Raising a lower bound a few operators at a time: one C=N bond and one lone pair of formamidine with its N1–C bond stretched to 1.90 Å

Formamidine (CH₄N₂, SMILES NC=N, with its heavy atoms numbered from the left), with its N1–C bond stretched from 1.36 to 1.90 Å. Bond lengths in Å: C–N3 1.26. We keep 6 electrons in 5 atom-centred combinations of RHF/6-31G* orbitals, and freeze the other 18. They are 1 = sp(C→N3), 2 = sp(N3→C), 3 = sp(N3), 4 = p(C), 5 = p(N3).

Let a_p and b_p remove an up and a down electron from orbital p, and E_pq = a_p†a_q + b_p†b_q. Then H = Σ h_pq E_pq + ½ Σ (pq|rs) (E_pq E_rs − δ_qr E_ps) is defined by these rounded integrals, with h_pq = h_qp and (pq|rs) = (qp|rs) = (rs|pq). Any others are set to zero. That can drop small repulsion integrals, apart from their mean field, which we add to h. With that and the rounding, this H is only a model of the active space. Energies are in millihartree.
h11 = −2860, h22 = −3672, h33 = −3249, h44 = −2398, h55 = −3208, h12 = −716, h13 = −57, h23 = −202, h45 = −139
(11|11) = 822, (11|22) = 596, (11|33) = 409, (11|44) = 625, (11|55) = 448, (22|22) = 1001, (22|33) = 640, (22|44) = 434, (22|55) = 729, (33|33) = 724, (33|44) = 328, (33|55) = 622, (44|44) = 617, (44|55) = 360, (55|55) = 714
(12|12) = 19, (13|13) = 20, (14|14) = 82, (15|15) = 6, (23|23) = 47, (24|24) = 3, (25|25) = 84, (34|34) = 4, (35|35) = 74, (45|45) = 7
(11|12) = 41, (11|13) = −58, (11|23) = 18, (11|45) = 4, (22|12) = 20, (22|13) = −7, (22|23) = 38, (22|45) = −2, (33|12) = −11, (33|13) = 34, (33|23) = 24, (33|45) = −14, (44|12) = 13, (44|13) = −39, (44|23) = 15, (44|45) = −6, (55|13) = 14, (55|23) = 24, (55|45) = −10
(12|13) = −8, (12|23) = 3, (12|45) = 7, (13|23) = −2, (13|45) = −2, (14|15) = 12, (14|24) = 6, (14|25) = 26, (14|34) = −12, (14|35) = 12, (15|24) = 4, (15|25) = 7, (15|34) = −2, (15|35) = 8, (23|45) = 2, (24|25) = 7, (24|35) = 3, (25|34) = −5, (25|35) = 42, (34|35) = −7

E₀ is the lowest energy of this finite-basis H for 6 electrons with total spin 0. ⟨H⟩ is linear in the moments γ_pq = ⟨E_pq⟩ and Γ(pq|rs) = ⟨E_pq E_rs⟩ − δ_qr γ_ps, the spin-free one- and two-electron reduced density matrices (RDMs). As H is real, we can take the state to be real, with γ_pq = γ_qp and Γ(pq|rs) = Γ(rs|pq) = Γ(qp|sr). Minimizing ⟨H⟩ over all values of the moments that meet a chosen set of necessary conditions is a semidefinite program, and gives a lower bound (the variational 2-RDM method, or bootstrap).

Our operators are the excitations E_pq, the triplet excitations M_pq = √6 b_p†a_q, the singlet pairs S_pq = b_q a_p + b_p a_q, the triplet pairs T_pq = √6 a_q a_p, the hole pairs S† and T†, and c_p = √2 a_p and c†. The square roots only clear fractions. Averaging a state over all directions of its spin leaves γ and Γ unchanged, so we always do so, for trial states too. Then γ and Γ determine the averages of our operators' products. Normal ordering gives
⟨E_pq†E_rs⟩ = δ_pr γ_qs + Γ(qp|rs)
⟨M_pq†M_rs⟩ = 3δ_pr γ_qs − Γ(qp|rs) − 2Γ(qs|rp)
⟨S_pq†S_rs⟩ = Γ(pr|qs) + Γ(ps|qr)
⟨T_pq†T_rs⟩ = Γ(pr|qs) − Γ(ps|qr)
For holes, add 2δ_pq w_rs + 2δ_rs w_pq − δ_ps w_rq − δ_rq w_ps to each Γ(pq|rs), where w = δ − γ.

The N-representability conditions that we impose are:
- Sum rules, two for the number of electrons and one for the total spin: Σ γ_pp = 6, Σ_r Γ(pq|rr) = 5γ_pq and Σ_r Γ(pr|rq) = −γ_pq.
- Box bounds: 0 ≤ γ_pp ≤ 2, 0 ≤ Γ(pp|qq) ≤ 4, and any other γ is within ±1 and Γ within ±2.
- ⟨A†A⟩ ≥ 0 for each single operator A above.
- The square O†O has ⟨O†O⟩ ≥ 0 for every real combination O of the operators in a chosen basis, so that their moment matrix ⟨A†B⟩ is positive semidefinite. It has a block for each type of operator, and the constant 1 counts as type E. Complete blocks give the P (S, T), Q (S†, T†) and G (E, M) conditions.

This H is small enough to diagonalize, so we do that first. To make a trial state, we take the main kets of the exact lowest state, and optimize and round their amplitudes. This trial state, which we don't normalize, gives an upper bound. In its kets, pq creates the singlet pair a_p†b_q† + a_q†b_p†, and pp creates a_p†b_p†.
ψ = 100|12 33 45⟩ + 99|22 33 45⟩ + 84|12 33 55⟩ + 81|11 33 55⟩ + 74|11 33 45⟩ + 70|22 33 55⟩ + 66|22 33 44⟩ + 52|12 33 44⟩ + 32|11 33 44⟩ + 7|14 25 33⟩ − 6|22 44 55⟩ − 5|11 22 33⟩ − 5|12 44 55⟩ − 3|11 22 45⟩ − 3|11 22 55⟩ − 3|11 23 44⟩ − 3|11 44 55⟩ + 3|13 22 44⟩ − 3|13 22 55⟩ − 3|33 44 55⟩ − 2|11 23 45⟩
Its energy is U ≈ −12450.513, and its correlation energy, counted from the determinant of its most occupied natural orbitals, is 57. The orbitals hold 0.90, 1.10, 2.00, 0.86 and 1.14 electrons. By the gap we mean U minus the lower bound, and by a gain or loss a rise or fall of the lower bound. We also solve with complete blocks beforehand, and use that bound and E₀ to judge our progress and decide when to stop.

We start from the 41 operators that come nearest to annihilating ψ, and add 18 by a quick search that, after each solve, takes the candidate with the highest estimated gain per operator. That gives this basis:
Block E: all but the constant, E13, E15, E23, E33, E41, E42, E43, E45 and E53
Block M: M11, M12, M24, M31, M32, M33, M34, M35, M41, M44, M51, M53, M54
Block S: S11, S14, S22, S24, S25, S35, S44, S55
Block S†: all but S14†, S15†, S24†, S25† and S45†
Block T: T12, T14, T45
Block T†: all but T14†, T15†, T24† and T25†
Block c†: c1†, c2†, c3†
The bound is then −12535.1.

At each step we look for single operators or small groups that would rule out the current minimizer, and shortlist them, mainly by cheap estimates that use ψ. We try each candidate by solving again, and keep the one that raises the bound most per operator. Those that we show or work through are picked afterwards: the winner, and a sample that favours large gains and violations. Choices are made before rounding, and ties or very near ties are broken arbitrarily. Gains, losses and computed bounds follow from the rounded gaps, so a very small gain or loss shows as zero. Moments, matrix entries, weights and other diagnostics are each rounded from unrounded values, so they can disagree in the last digits, or show as zero when small. Numbers are computed in floating point unless they are called proved. Proved bounds are rounded outwards, and the windows between them come from the printed numbers, as do percentages. By the minimizer we mean the optimal moments, taken near their analytic centre if they aren't unique.

In tables, O combines the new operators, and perhaps some already in the basis, so that its square has a negative average at the minimizer.

Steps 1 to 3, showing only what we keep:
step | gap | add | O | ⟨O†O⟩ | in ψ | gain
1 | 84.6 | S45† | S44† + 0.8 S45† + 0.7 S55† | −1.0 | 0.27 | 32.3
2 | 52.3 | M22 | M12 + M22 − 0.5 M54 | −0.81 | 0.16 | 24.1
3 | 28.18 | M42 | M42 − 0.9 M41 − 0.5 M24 | −0.45 | 0.30 | 8.78

The dual solution is a certificate: it writes ⟨H⟩ as the bound plus nonnegative terms, such as weighted squares. A term's slack is its value in ψ, so the slacks add up to the gap and show where the bound, or ψ, falls short. In a tight certificate, an operator's square can therefore have a large weight only if the operator nearly annihilates ψ. A certificate's split into squares isn't unique, so squares that we quote in different places can come from different splits.

Step 4. The gap is 19.40. We try 36 candidates.
Terms with most slack, taking at most one from each block: the square of E11 − 0.81 E12 − 0.74 E31 − 0.71 E22 + … with weight 132 has 3.4; the square of M22 + 0.59 M12 + 0.51 M32 − 0.49 M54 + … with weight 92 has 2.7; the square of S23† − 0.92 S33† − 0.7 S44† − 0.52 S45† + … with weight 60 has 2.7.
The off-diagonal moments that lower the minimizer's energy most, relative to ψ, are Γ(25|53) = −0.06 (0.00 in ψ; coefficient 84 in ⟨H⟩, counting every term with this moment), Γ(14|41) = −0.45 (−0.39 in ψ; coefficient 82 in ⟨H⟩) and Γ(13|44) = 0.08 (0.02 in ψ; coefficient −78 in ⟨H⟩).
As a check, we then solve for each operator not yet in block E, with these gains: the constant → 0.23; E13 → 1.86; E15 → 2.07; E23 → 2.44; E33 → 0.23; E41 → 0.10; E42 → 0.02; E43 → 0.15; E45 → 2.59; E53 → 0.72.
And for each not yet in block M: M13 → 0.69; M14 → 0.56; M15 → 0.00; M21 → 2.78; M23 → 0.78; M25 → 0.48; M43 → 0.10; M45 → 0.98; M52 → 0.24; M55 → 0.00.
And for each not yet in block S: S12 → 1.03; S13 → 0.00; S15 → 0.09; S23 → 0.00; S33 → 0.00; S34 → 0.49; S45 → 0.00.
And for each not yet in block S†: S14† → 0.39; S15† → 0.00; S24† → 0.45; S25† → 0.33.
And for each not yet in block T†: T14† → 0.00; T15† → 1.02; T24† → 0.63; T25† → 0.78.
The best of these is also the best of our candidates. We keep M21, which moves an electron from sp(C→N3) to sp(N3→C) and flips its spin. The operator M21 + 0.9 M11 puts an electron into the bonding combination of sp(N3→C) and sp(C→N3), φ2 + 0.9φ1 (where φ_p is orbital p), which already holds 1.99 electrons. So its square averages to only 0.040 in ψ, against 1.1 for M21 alone. The new certificate has M21 in the square of M22 + 0.95 M12 − 0.7 M21 − 0.51 M11 + …, with weight 61, and its cross terms with M21 supply −259 of the coefficient −1432 of γ12 in ⟨H⟩.

Step 5. The gap is 16.62. We try 35 candidates, and show 11.
Slack in each block or other part of the certificate, leaving out any that rounds to zero: E 5.8, M 4.2, S 0.8, S† 4.6, T† 1.2.
(a) The minimizer has Γ(23|45) = −0.38 (−0.03 in ψ; coefficient 4 in ⟨H⟩). For A = T35† and B = T24†,
⟨A†A⟩ = 6 − 3γ33 − 3γ55 + Γ(33|55) − Γ(35|53) = 0.00
⟨A†B⟩ = Γ(23|45) − Γ(25|43) = −0.43, ⟨B†B⟩ = 6 − 3γ22 − 3γ44 + Γ(22|44) − Γ(24|42) = 1.55
So O = A + 0.3B has ⟨O†O⟩ = −0.12, against 0.12 in ψ.
Adding T24† gains 0.51.
(b) The minimizer has Γ(23|45) = −0.38 (−0.03 in ψ; coefficient 4 in ⟨H⟩). For A = E54, B = E55, C = E23 and D = E44,
⟨A†A⟩ = γ44 + Γ(45|54) = 1.510
⟨A†B⟩ = γ45 + Γ(45|55) = 1.470, ⟨B†B⟩ = γ55 + Γ(55|55) = 1.626
⟨A†C⟩ = Γ(23|45) = −0.381, ⟨B†C⟩ = Γ(23|55) = 0.016, ⟨C†C⟩ = γ33 + Γ(23|32) = 0.89
⟨A†D⟩ = Γ(44|45) = 0.37, ⟨B†D⟩ = Γ(44|55) = 0.69, ⟨C†D⟩ = Γ(23|44) = −0.04, ⟨D†D⟩ = γ44 + Γ(44|44) = 1.11
So O = A − B + 0.4C + 0.3D has ⟨O†O⟩ = −0.081, against 0.22 in ψ.
Adding E23 gains 2.95.
Gains from other candidates: E45 → 2.67; M14 → 1.27; M15 and M25 → 0.43; M23 → 1.86; M25 → 0.38; M52 → 0.44; S34 → 0.32; S14† and S24† → 0.85; S24† and S25† → 0.53.
We keep E23, which moves an electron from sp(N3) to sp(N3→C).

Step 6. The gap is 13.67. We try 34 candidates, and show 9.
(a) The minimizer has Γ(15|43) = 0.04 (−0.02 in ψ; coefficient −4 in ⟨H⟩) and Γ(25|53) = −0.04 (0.00 in ψ; coefficient 84 in ⟨H⟩). For A = S35†, B = S14† and C = S25†,
⟨A†A⟩ = 2 − γ33 − γ55 + Γ(33|55) + Γ(35|53) = 0.00
⟨A†B⟩ = Γ(13|45) + Γ(15|43) = 0.09, ⟨B†B⟩ = 2 − γ11 − γ44 + Γ(11|44) + Γ(14|41) = 0.50
⟨A†C⟩ = −γ23 + Γ(23|55) + Γ(25|53) = −0.01, ⟨B†C⟩ = Γ(12|45) + Γ(15|42) = 0.36, ⟨C†C⟩ = 2 − γ22 − γ55 + Γ(22|55) + Γ(25|52) = 0.28
So O = A − 0.6B + 0.6C has ⟨O†O⟩ = −0.10, against 0.031 in ψ.
Adding S14† and S25† gains 0.14, and separately they gain 0.08 and 0.03.
(b) The minimizer has Γ(23|45) = 0.04 (−0.03 in ψ; coefficient 4 in ⟨H⟩) and Γ(23|44) = −0.041 (−0.015 in ψ; coefficient 30 in ⟨H⟩). For A = E32, B = E44, C = E45 and D = E22,
⟨A†A⟩ = γ22 + Γ(23|32) = 0.009
⟨A†B⟩ = Γ(23|44) = −0.041, ⟨B†B⟩ = γ44 + Γ(44|44) = 1.095
⟨A†C⟩ = Γ(23|45) = 0.037, ⟨B†C⟩ = γ45 + Γ(44|45) = 1.289, ⟨C†C⟩ = γ55 + Γ(45|54) = 1.78
⟨A†D⟩ = Γ(22|23) = 0.001, ⟨B†D⟩ = Γ(22|44) = 1.04, ⟨C†D⟩ = Γ(22|45) = 1.00, ⟨D†D⟩ = γ22 + Γ(22|22) = 1.65
So O = A + 0.6B − 0.3C − 0.15D has ⟨O†O⟩ = −0.032, against 0.031 in ψ.
Adding E45 gains 2.37.
Gains from other candidates: E13 → 0.22; M14 → 0.62; M15 and M25 → 0.03; M45 → 0.87; S12, S33 and S45 → 1.17; T15† → 0.59; T25† → 0.53.
We keep E45, which moves an electron from p(N3) to p(C). The operator E45 − 1.2 E44 takes an electron from the antibonding combination of p(N3) and p(C), φ5 − 1.2φ4, which holds only 0.07 electrons. So its square averages to only 0.25 in ψ, against 1.8 for E45 alone. The new certificate has E45 in the square of E44 − 0.77 E55 + 0.74 E54 − 0.44 E45 + …, with weight 68, and its cross terms with E45 supply −60 of the coefficient −278 of γ45 in ⟨H⟩.

Step 7. The gap is 11.30. We try 33 candidates, and show 11.
(a) The minimizer has Γ(13|44) = 0.07 (0.02 in ψ; coefficient −78 in ⟨H⟩) and Γ(13|54) = −0.06 (−0.01 in ψ; coefficient −4 in ⟨H⟩). For A = M24, B = M14, C = M34 and D = M35,
⟨A†A⟩ = 3γ44 − 2Γ(22|44) − Γ(24|42) = 1.00
⟨A†B⟩ = −2Γ(12|44) − Γ(14|42) = −1.25, ⟨B†B⟩ = 3γ44 − 2Γ(11|44) − Γ(14|41) = 1.62
⟨A†C⟩ = −2Γ(23|44) − Γ(24|43) = −0.02, ⟨B†C⟩ = −2Γ(13|44) − Γ(14|43) = −0.09, ⟨C†C⟩ = 3γ44 − 2Γ(33|44) − Γ(34|43) = 0.04
⟨A†D⟩ = −2Γ(23|54) − Γ(24|53) = 0.04, ⟨B†D⟩ = −2Γ(13|54) − Γ(14|53) = 0.08, ⟨C†D⟩ = 3γ45 − 2Γ(33|45) − Γ(34|53) = 0.00, ⟨D†D⟩ = 3γ55 − 2Γ(33|55) − Γ(35|53) = 0.05
So O = A + 0.8B + 0.8C − 0.8D has ⟨O†O⟩ = −0.22, against 0.029 in ψ.
Adding M14 gains 1.67.
(b) The minimizer has Γ(25|53) = −0.048 (0.00 in ψ; coefficient 84 in ⟨H⟩), Γ(25|52) = −0.677 (−0.63 in ψ; coefficient 84 in ⟨H⟩), γ55 = 1.139, Γ(15|51) = −0.464, Γ(15|52) = −0.551, Γ(15|53) = 0.017 and Γ(35|53) = −1.122. For O = E35 + 0.9 E25 + 0.7 E15,
⟨O†O⟩ = [γ55 + Γ(35|53)] + 0.81[γ55 + Γ(25|52)] + 0.49[γ55 + Γ(15|51)] + 1.8Γ(25|53) + 1.4Γ(15|53) + 1.26Γ(15|52) = 0.017 + 0.374 + 0.331 − 0.086 + 0.024 − 0.694 = −0.034, against 0.019 in ψ.
Adding E15 gains 2.10.
Gains from other candidates: E13 → 0.88; E53 → 0.18; M15 → 0.29; M23 → 0.46; M45 → 1.18; S12 → 0.51; S45 → 0.05; S14† and S24† → 1.15; T15† → 0.67.
We keep E15, which moves an electron from p(N3) to sp(C→N3). The operator E15 + 1.1 E25 puts an electron into the bonding combination of sp(C→N3) and sp(N3→C), φ1 + 1.1φ2, which already holds 1.99 electrons. So its square averages to only 0.024 in ψ, against 0.64 for E15 alone. The new certificate has E15 in the square of E25 + 0.47 E15 + 0.41 E35 + 0.28 E14 + …, with weight 115.

Step 8. The gap is 9.20. We try 33 candidates, and show 8.
Terms with most slack: the square of E11 − 0.96 E31 − 0.77 E12 − 0.62 E22 + … with weight 140 has 1.2; the square of M41 − 0.79 M42 + 0.29 M51 + 0.21 M34 + … with weight 61 has 1.2.
Off the diagonal, the energy is lowered most by Γ(13|44) = 0.06 (0.02 in ψ; coefficient −78 in ⟨H⟩), Γ(14|41) = −0.429 (−0.394 in ψ; coefficient 82 in ⟨H⟩), Γ(14|14) = −0.039 (−0.011 in ψ; coefficient 82 in ⟨H⟩) and Γ(25|53) = −0.028 (−0.002 in ψ; coefficient 84 in ⟨H⟩).
add | O | ⟨O†O⟩ | in ψ | gain
E13 | E13 + E23 − 0.8 E44 + 0.8 E55 − 0.6 E54 + 0.5 E45 | −0.079 | 0.080 | 0.81
E33 | E11 + E22 − 0.5 E33 − 0.5 E44 − 0.5 E55 | −0.012 | 0.0068 | 0.65
M13 | M31 − 0.8 M32 + 0.1 M54 − 0.06 M13 | −0.0066 | 0.011 | 0.26
M14 | M24 + 0.8 M14 + 0.8 M34 − 0.7 M35 | −0.087 | 0.028 | 0.68
M45 | M31 − 0.7 M45 − 0.6 M32 + 0.5 M44 | −0.058 | 0.040 | 0.32
S45 | S44 + 0.9 S11 − 0.6 S22 − 0.6 S45 | −0.021 | 0.053 | 0.19
S15†, S25† | S35† + 0.9 S25† + 0.6 S15† | −0.046 | 0.0086 | 0.95
T15† | T35† + 0.1 T15† | −0.0074 | 0.010 | 0.64
We keep E13, which moves an electron from sp(N3) to sp(C→N3). The operator E13 + 1.1 E23 puts an electron into the bonding combination of sp(C→N3) and sp(N3→C), φ1 + 1.1φ2, which already holds 1.99 electrons. So its square averages to only 0.032 in ψ, against 1.1 for E13 alone. The new certificate has E13 in the square of E22 − 0.97 E55 + 0.67 E32 + 0.56 E11 − 0.41 E23 − 0.41 E13 + …, with weight 55, and its cross terms with E13 supply −26 of the coefficient −114 of γ13 in ⟨H⟩.

Step 9. The gap is 8.39. We try 33 candidates, and show 6.
add | O | ⟨O†O⟩ | in ψ | gain
E41 | E52 − 0.6 E51 + 0.4 E41 | −0.0062 | 0.0036 | 0.54
E41, E42 | E41 − 0.6 E42 + 0.5 E14 + 0.4 E25 + 0.4 E51 | −0.025 | 0.010 | 2.12
E41, E42, E43 | E51 − E52 − 0.6 E42 + 0.5 E41 + 0.1 E43 | −0.032 | 0.010 | 2.73
M14 | M24 − M35 + 0.8 M14 + 0.8 M34 + 0.1 M53 | −0.063 | 0.031 | 0.25
M23 | M31 − 0.8 M32 + 0.1 M54 + 0.06 M23 − 0.05 M21 | −0.0080 | 0.010 | 0.17
S14†, S15†, S25† | S34† + 0.9 S15† + 0.8 S25† + 0.4 S14† | −0.060 | 0.014 | 0.78
We keep E41 and E42. The operator E42 − 1.1 E41 takes an electron from the antibonding combination of sp(N3→C) and sp(C→N3), φ2 − 1.1φ1, which holds only 0.016 electrons. So its square averages to only 0.026 in ψ, against 0.64 for E42 alone. The new certificate has E42 in the square of E41 + 0.75 E51 − 0.59 E42 − 0.05 E15 + …, with weight 98, and its cross terms with E42 supply 5.7 of the coefficient 8 of Γ(15|24) in ⟨H⟩.

Step 10. The gap is 6.27. We try 29 candidates, and show 8.
Slack by part: single operators 0.1, E 3.5, M 1.0, S 0.2, S† 0.8, T† 0.7.
Off the diagonal, the energy is lowered most by Γ(25|53) = −0.028 (−0.002 in ψ; coefficient 84 in ⟨H⟩), Γ(13|44) = 0.043 (0.021 in ψ; coefficient −78 in ⟨H⟩) and Γ(14|14) = −0.025 (−0.011 in ψ; coefficient 82 in ⟨H⟩).
add | O | ⟨O†O⟩ | in ψ | gain
E33 | E11 + E22 − 0.5 E33 − 0.5 E44 − 0.5 E55 | −0.0055 | 0.0068 | 0.56
E53 | E34 + E51 − 0.9 E52 − 0.2 E53 − 0.15 E25 | −0.013 | 0.034 | 0.68
M14 | M35 − 0.8 M24 − 0.69 M14 | −0.015 | 0.028 | 0.16
M43 | M41 − 0.8 M42 + 0.24 M51 − 0.14 M53 − 0.12 M43 + 0.1 M24 | −0.0057 | 0.023 | 0.20
M45 | M11 − 0.7 M45 − 0.6 M12 + 0.5 M21 + 0.5 M44 | −0.051 | 0.024 | 1.30
S12 | S12 − 0.7 S11 − 0.5 S22 − 0.15 S44 | −0.012 | 0.011 | 0.48
S45 | S44 − 0.96 S45 + 0.5 S11 + 0.5 S55 − 0.32 S22 | −0.0045 | 0.021 | 0.01
T24† | T35† + 0.1 T24† | −0.0060 | 0.010 | 0.34
We keep M45, which moves an electron from p(N3) to p(C) and flips its spin. To see why M45 and M44 go together, note that M45|12 33 55⟩ = M44|12 33 45⟩. These kets have amplitudes 84 and 100 in ψ, so they cancel in M45 − 0.84 M44. Its square averages to 0.038 in ψ, against 1.5 for M45 alone. The new certificate has M45 in the square of M11 + 0.94 M21 − 0.85 M12 + 0.44 M44 − 0.3 M45 − 0.09 M32 + …, with weight 42, and its cross terms with M45 supply −4.7 of the coefficient −10 of Γ(25|43) in ⟨H⟩.

Step 11. The gap is 4.97. We try 27 candidates, and show 8.
Terms with most slack: the square of E11 − 0.99 E55 + 0.63 E44 + 0.57 E54 + … with weight 113 has 0.9; the square of S33† + 0.26 S12† + 0.24 S13† + 0.21 S55† + … with weight 138 has 0.5; the square of M41 − 0.74 M42 + 0.35 M51 + 0.16 M34 + … with weight 30 has 0.44.
add | O | ⟨O†O⟩ | in ψ | gain
E33 | E11 + E22 − 0.5 E33 − 0.5 E44 − 0.5 E55 | −0.0041 | 0.0068 | 0.41
E43 | E52 − 0.8 E51 + 0.3 E42 − 0.1 E43 + 0.06 E25 | −0.0055 | 0.010 | 0.68
E53 | E52 − 0.8 E34 − 0.7 E51 + 0.3 E42 − 0.14 E14 + 0.1 E53 | −0.013 | 0.0078 | 0.65
M13 | M31 − M32 + 0.8 M54 + 0.4 M44 − 0.1 M13 | −0.014 | 0.031 | 0.15
M14 | M24 − M35 + 0.8 M14 + 0.8 M34 + 0.1 M53 | −0.044 | 0.031 | 0.15
M52 | M51 − 0.9 M52 − 0.7 M42 + 0.6 M41 | −0.047 | 0.011 | 0.12
S14† | S34† + 0.04 S14† | −0.0010 | 0.0015 | 0.03
T24† | T35† + 0.06 T24† | −0.0054 | 0.0029 | 0.17
We keep E43, which moves an electron from sp(N3) to p(C).

Step 12. The gap is 4.29. We try 25 candidates, and show 10.
Off the diagonal, the energy is lowered most by Γ(14|14) = −0.024 (−0.011 in ψ; coefficient 82 in ⟨H⟩), Γ(25|25) = −0.021 (−0.012 in ψ; coefficient 84 in ⟨H⟩) and Γ(11|13) = 0.016 (0.011 in ψ; coefficient −116 in ⟨H⟩).
add | O | ⟨O†O⟩ | in ψ | gain
1 | E11 + E22 − 0.3 E13 − 0.3 E23 − 2 | −0.0030 | 0.0033 | 0.33
E33 | E11 + E22 − 0.5 E33 − 0.5 E44 − 0.5 E55 | −0.0025 | 0.0068 | 0.33
E53 | E41 + 0.9 E35 − 0.6 E42 + 0.4 E51 − 0.2 E43 − 0.2 E53 | −0.0027 | 0.0035 | 0.13
M25 | M41 − 0.73 M42 + 0.4 M34 + 0.35 M51 + 0.2 M24 − 0.1 M25 | −0.0018 | 0.021 | 0.02
M52 | M51 − 0.9 M52 − 0.7 M42 + 0.6 M41 | −0.053 | 0.011 | 0.20
S12 | S12 − 0.6 S11 − 0.5 S22 − 0.15 S44 | −0.010 | 0.0071 | 0.43
S12, S45 | S11 + S44 − 0.8 S12 − 0.5 S45 | −0.041 | 0.027 | 0.84
S34 | S14 − S24 + 0.28 S25 − 0.14 S35 + 0.12 S34 | −0.0016 | 0.0084 | 0.01
S14† | S35† − 0.04 S14† | −0.00082 | 0.00037 | 0.09
S24† | S35† + 0.04 S24† | −0.0011 | 0.00045 | 0.14
We keep S12, which takes a singlet pair from sp(C→N3) and sp(N3→C). Note that S11|11 33 45⟩ = S12|12 33 45⟩. These kets have amplitudes 74 and 100 in ψ, so they cancel in S11 − 0.74 S12. Its square averages to 0.019 in ψ, against 0.71 for S11 alone. The new certificate has S12 in the square of S12 − 0.63 S11 − 0.51 S22 − 0.1 S44 + …, with weight 64.

Step 13. The gap is 3.86. We try 29 candidates, and show 7.
Slack by part: E 2.02, M 0.53, S 0.32, S† 0.64, T† 0.35.
(a) The minimizer has Γ(33|55) = 2.267 (2.279 in ψ). For A = S35† and B = S24†,
⟨A†A⟩ = 2 − γ33 − γ55 + Γ(33|55) + Γ(35|53) = 0
⟨A†B⟩ = Γ(23|45) + Γ(25|43) = −0.023, ⟨B†B⟩ = 2 − γ22 − γ44 + Γ(22|44) + Γ(24|42) = 0.58
So O = A + 0.04B has ⟨O†O⟩ = −0.00091, against 0.00045 in ψ.
Adding S24† gains 0.09.
(b) The minimizer has Γ(12|45) = 0.794 (0.811 in ψ; coefficient 14 in ⟨H⟩) and Γ(12|54) = 0.996 (1.008 in ψ; coefficient 14 in ⟨H⟩). For A = M51, B = M41, C = M42 and D = M52,
⟨A†A⟩ = 3γ11 − 2Γ(11|55) − Γ(15|51) = 1.032
⟨A†B⟩ = −2Γ(11|45) − Γ(14|51) = −1.216, ⟨B†B⟩ = 3γ11 − 2Γ(11|44) − Γ(14|41) = 1.667
⟨A†C⟩ = −2Γ(12|45) − Γ(15|42) = −1.162, ⟨B†C⟩ = 3γ12 − 2Γ(12|44) − Γ(14|42) = 1.683, ⟨C†C⟩ = 3γ22 − 2Γ(22|44) − Γ(24|42) = 1.738
⟨A†D⟩ = 3γ12 − 2Γ(12|55) − Γ(15|52) = 1.255, ⟨B†D⟩ = −2Γ(12|54) − Γ(14|52) = −1.519, ⟨C†D⟩ = −2Γ(22|45) − Γ(24|52) = −1.528, ⟨D†D⟩ = 3γ22 − 2Γ(22|55) − Γ(25|52) = 1.551
So O = A + 0.8B − 0.8C − 0.8D has ⟨O†O⟩ = −0.056, against 0.010 in ψ.
Adding M52 gains 0.27.
Gains from other candidates: E33 → 0.15; M43 → 0.00; S13 → 0.10; S33 and S45 → 0.81; S45 → 0.41.
We keep S45, which takes a singlet pair from p(C) and p(N3).

Steps 14 and 15, showing only what we keep:
step | gap | add | O | ⟨O†O⟩ | in ψ | gain
14 | 3.45 | S33 | S12 − 0.7 S11 − 0.6 S44 − 0.45 S22 + 0.3 S45 − 0.05 S33 | −0.0081 | 0.0069 | 0.40
15 | 3.05 | M52 | M51 + 0.8 M41 − 0.8 M42 − 0.8 M52 | −0.064 | 0.010 | 0.29

With 16 operators added, the bound is −12453.273 and the gap is 2.760. We stop here to keep the program small.

Gains from completing one block: E → 0.342; M → 0.412; S → 0.098; S† → 0.373; T → 0.000; T† → 0.330.
Completing every block, which gives all of P, Q and G, would leave a gap of 1.847. Adding the T1 and T2 conditions as well, ⟨O†O + OO†⟩ ≥ 0 for every cubic O, would leave 0.204.

Call an orbital full if it holds over 1.5 electrons in ψ, empty if under 0.5, and otherwise half-full. This is what the bound loses when a whole class of operators is taken out of the basis, leaving aside the constant and any linear operators:
block | takes electrons from | puts them into | operators | loss
E | half-full | half-full | 16 | 239.0
E | full | half-full | 3 | 3.37
E | half-full | full | 4 | 28.3
M | half-full | half-full | 12 | 7.13
M | half-full | full | 4 | 0.209
M | full | full | 1 | 0.106
M | full | half-full | 1 | 0.031
S | half-full, half-full | – | 9 | 1.33
S | full, full | – | 1 | 0.39
S | full, half-full | – | 1 | 0.000
S† | – | half-full, half-full | 6 | 12.58
S† | – | full, half-full | 4 | 1.13
S† | – | full, full | 1 | 7.87
T | half-full, half-full | – | 3 | 0.000
T† | – | half-full, half-full | 2 | 0.75
T† | – | full, half-full | 4 | 0.208

The sum-of-squares certificate for the conditions that we chose, rounded to rational numbers and verified in exact arithmetic, proves E₀ ≥ −12453.274. These are some of its main squares:
weight | operator | slack
206 | E22 − 0.85 E21 − 0.77 E11 + 0.69 E12 + … | 0.27
173 | E52 − 0.69 E51 − 0.24 E14 + 0.22 E41 + … | 0.23
132 | E25 + 0.52 E15 + 0.41 E35 + 0.36 E14 + … | 0.13
66 | S12 − 0.64 S11 − 0.5 S22 + 0.22 S45 + … | 0.11
59 | S12† + 0.57 S11† + 0.55 S22† + 0.35 S13† + … | 0.01
35 | M33 + 0.79 M11 − 0.66 M12 + 0.58 M21 + … | 0.12

With the trial state, we have proved −12453.274 ≤ E₀ ≤ −12450.513, a window of 2.761, or 4.8% of ψ's correlation energy. Our earlier diagonalization gave E₀ ≈ −12450.702, so the lower bound is off by 2.572 and the upper by 0.189.